A stack of three layers of electrons and holes

Fermions with the Coulomb interaction fill parallel planes, each with density 1/(πr_s²) and a neutralizing background in that plane, with no tunnelling. In Hartree units, we bound the ground-state energy per particle, ε, for d = 5, 15 and 20.

Layer | Height z | Charge | r_s | Flavours | Principal masses
1 | 0 | −1 | 8 | 6 | 1, 9
2 | d | 1 | 6 | 2 | 0.5
3 | 2d | 1 | 8 | 2 | 1

Bounds on ε are rounded outwards (lower ones down, upper ones up). Gaps and the trial's gain come from the printed numbers.

A layer with ν flavours has kinetic energy at least t = 1/(ν m r_s²), and its Fermi sea has the exchange energy −8/(3π√ν r_s), with m the masses' geometric mean and exchange reduced by the ellipse. From above, each layer is independently a sea, a polarized sea or a crystal (a polarized determinant of Gaussians on a triangular lattice). Let x be its share of the particles.

Layer | Share x | t | Exchange | Best state | Kinetic | Potential
1 | 9/34 | 0.000868 | −0.0403 | crystal | 0.01739 | −0.12425
2 | 16/34 | 0.0278 | −0.100 | polarized | 0.05556 | −0.14147
3 | 9/34 | 0.00781 | −0.0750 | crystal | 0.02243 | −0.11791
So Σxt = 0.0154 and ε ≤ −0.093.

From below (Onsager, Lieb–Narnhofer), smear each charge of layer i, and its background, over a ball of radius Rᵢ, and let zᵢⱼ be the layers' distances. By Newton's theorem that can only lower repulsion, and leaves attraction alone if Rᵢ + Rⱼ ≤ zᵢⱼ. The smeared energy is positive, once the self-energies 3x/(5R) are added. A sheet's potential is −2πn|z|, so unsmearing the backgrounds costs xᵢ⟨|zᵢⱼ + h − h′| − zᵢⱼ⟩/r_s,j² for each ordered pair of layers, h and h′ being heights in their balls. Within a layer that's 18xR/(35r_s²). For hollow shells 3/5 and 18/35 become 1/2 and 2/3.

d = 5 | 1 | 2 | 3
R | 2.2 | 2.8 | 6.7
R/r_s | 0.28 | 0.47 | 0.84
self-energy | 0.0722 | 0.1008 | 0.0237
own background | 0.0047 | 0.0188 | 0.0143
Opposite charges about touch for 1–2 (2.2 + 2.8 ≤ 5). The overlap 2–3 (2.8 + 6.7 > 5) costs 0.0019. So ε ≥ 0.0154 − 0.1967 − 0.0378 − 0.0019, which certifies −0.221.

d = 15 | 1 | 2 | 3
R | 8.5 | 6.5 | 8.6
R/r_s | 1.1 | 1.1 | 1.1
self-energy | 0.0187 | 0.0434 | 0.0185
own background | 0.0181 | 0.0437 | 0.0183
Opposite charges about touch for 1–2 (8.5 + 6.5 ≤ 15). The overlap 2–3 costs less than 0.0001. So ε ≥ 0.0154 − 0.0806 − 0.0801 − 0.0001, which certifies −0.146.

d = 20 | 1 | 2 | 3
R | 8.6 | 6.5 | 8.6
R/r_s | 1.1 | 1.1 | 1.1
self-energy | 0.0185 | 0.0434 | 0.0185
own background | 0.0183 | 0.0437 | 0.0183
No two layers' balls overlap. So ε ≥ 0.0154 − 0.0804 − 0.0803, which certifies −0.146.

ε ≥ | d = 5 | d = 15 | d = 20
equal shells | −0.221 (R = 2.5) | −0.154 (R = 5.9) | −0.154 (R = 5.9)
unequal shells | −0.202 | −0.152 | −0.152
unequal balls | −0.221 | −0.146 | −0.146
best gap/0.108, the trial's gain over Σxt | 101% | 49% | 49%